Casimir inequalities for a spin-(1, ½, ½, ½, ½) Heisenberg strip with five sites, one triangle and two pendant spins per cell

Each cell n ∈ ℤ has spins aₙ, bₙ, cₙ, dₙ and fₙ of lengths 1, ½, ½, ½ and ½ (ħ = 1), and

H = Σₙ [aₙ·bₙ + aₙ·cₙ + bₙ·cₙ + cₙ·dₙ + cₙ·fₙ + cₙ·aₙ₊₁].

Bound the ground-state energy per cell, e, in exact rationals by adding angular momenta.

Bounds and percentage ranges are rounded outwards (lower ends down, upper ends up), but a fraction's decimal after ≈ is rounded to the nearest. The gap and percentages come from the printed bounds.

Averaged over n, let x = ⟨aₙ·bₙ⟩, y = ⟨aₙ·cₙ⟩, z = ⟨bₙ·cₙ⟩, u = ⟨cₙ·dₙ + cₙ·fₙ⟩/2 and v = ⟨cₙ·aₙ₊₁⟩, so that e = x + y + z + 2u + v. A block here is two groups of spins, with one coupling inside each and one between them. The pairs in a group of total length A add up to [A(A + 1) − Σs(s + 1)]/2, and groups of lengths A ≥ B have a scalar product in [−B(A + 1), AB]. A block's lowest level, averaged over its images under the lattice's symmetries, is a linear inequality on the means, and a linear program combines these.

Single bonds give x ≥ −1, y ≥ −1, z ≥ −3/4, u ≥ −3/4 and v ≥ −1, so e ≥ −1 − 1 − 3/4 − 3/2 − 1 = −21/4 = −5.25.

Blocks of three spins:
- With a₁ + c₁ of length ½ or 3/2, 3 b₁·(a₁ + c₁) + a₁·c₁ is at least −9/4 − 1 = −13/4 or −15/4 + 1/2 = −13/4, so 3x + y + 3z ≥ −13/4 (the last optimum had −25/4).
- c₁·(a₁ + d₁) ≥ −½×(3/2 + 1), so y + u ≥ −5/4 (was −7/4).
- c₁·(d₁ + f₁) ≥ −½×(1 + 1), so u ≥ −1/2 (was −3/4).
- c₁·(d₁ + a₂) ≥ −½×(3/2 + 1), so u + v ≥ −5/4 (was −7/4).
Then e = (1/3)(3x + y + 3z) + (2/3)(y + u) + (1/3)u + (u + v) ≥ −13/12 − 5/6 − 1/6 − 5/4 = −10/3 ≈ −3.3333. An optimal point is x = −1, y = −3/4, z = 1/6, u = −1/2, v = −3/4.

Blocks of four spins:
- c₁·(a₁ + d₁ + f₁) ≥ −½×(2 + 1), so y + 2u ≥ −3/2 (was −7/4).
- c₁·(a₁ + d₁ + a₂) ≥ −½×(5/2 + 1), so y + u + v ≥ −7/4 (was −2).
- c₁·(d₁ + f₁ + a₂) ≥ −½×(2 + 1), so 2u + v ≥ −3/2 (was −7/4).
Then e = (1/3)(3x + y + 3z) + (2/9)(y + 2u) + (4/9)(y + u + v) + (5/9)(2u + v) ≥ −13/12 − 1/3 − 7/9 − 5/6 = −109/36 ≈ −3.0278. An optimal point is x = −8/9, y = −2/3, z = 1/36, u = −5/12, v = −2/3.

Blocks of five spins:
- c₁·(a₁ + d₁ + f₁ + a₂) ≥ −½×(3 + 1), so y + 2u + v ≥ −2 (was −13/6).
Then e = (1/3)(3x + y + 3z) + (2/3)(y + 2u + v) + (1/3)(2u + v) ≥ −13/12 − 4/3 − 1/2 = −35/12 ≈ −2.9167. An optimal point is x = −1, y = −1/2, z = 1/12, u = −1/4, v = −1. Such blocks of six gain nothing in x, y, z, u and v alone.

All two-group blocks of up to six among seven consecutive spins (ordered a₁, b₁, c₁, d₁, f₁, a₂, …), with 22 unknowns, give e ≥ −11/4 = −2.75 from 6 inequalities, a separate certificate that is not printed.

From above, take products of blocks in which two groups at full length are coupled to their least total spin. The projection theorem gives the moments, and a bond between blocks has their product. Periods of 1 and 2 cells were searched.
- Single spins, repeated every cell: point a₁, d₁, f₁ up and b₁, c₁ down. Then x = −1/2, y = −1/2, z = 1/4, u = −1/4 and v = −1/2, so e ≤ −7/4 = −1.75.
- Pairs, repeated every cell: couple a₁ with b₁ to total spin ½, pointing up, so that ⟨a₁·b₁⟩ = −1, ⟨aᶻ₁⟩ = 2/3 and ⟨bᶻ₁⟩ = −1/6; point d₁, f₁ up and c₁ down. Then x = −1, y = −1/3, z = 1/12, u = −1/4 and v = −1/3, so e ≤ −25/12 ≈ −2.0833.
- Up to five spins, repeated every cell: couple d₁ + f₁ + a₂ (spin 2) with c₁ + b₂ (spin 1) to total spin 1, pointing up, so that, for example, ⟨c₁·d₁⟩ = −3/8, ⟨c₁·a₂⟩ = −3/4, ⟨dᶻ₁⟩ = 3/8, ⟨aᶻ₂⟩ = 3/4 and ⟨cᶻ₁⟩ = −1/4. Then x = −3/4, y = −3/16, z = 1/16, u = −3/8 and v = −3/4, so e ≤ −19/8 = −2.375.

Numerically, locally translation-invariant density matrices on 10 spins certify e ≥ −2.645 (1 s for the best cluster tried), and a matrix-product state of bond dimension 32 certifies e ≤ −2.630 (0.8 s). The gap between the rational bounds −11/4 (from all two-group blocks) and −19/8 is 0.375, about 14% of |e| ≈ 2.630. By the numerical bounds, the rational lower bound's own error is 28 to 32% of that gap.

The matrix-product state has x = −0.9655, y = −0.4365, z = 0.1228, u = −0.3777 and v = −0.5958 (uncertified). Its excess over −35/12 is the sum of each inequality's slack times its multiplier:

inequality | slack | multiplier | product
3x + y + 3z ≥ −13/4 | 0.2854 | 1/3 | 0.0951
y + 2u + v ≥ −2 | 0.2123 | 2/3 | 0.1415
2u + v ≥ −3/2 | 0.1488 | 1/3 | 0.0496

These products, from the rounded means, add up to 0.2862.

With coupling J on the v bonds, e = x + y + z + 2u + Jv. Leaving out the uncoupled pairs, the inequalities above give:

J | optimal x, y, z, u, v | e ≥
0 to 1 | −1, −1/2, 1/12, −1/2, −1/2 | −29/12 − (1/2)J
1 to 4 | −1, −1/2, 1/12, −1/4, −1 | −23/12 − J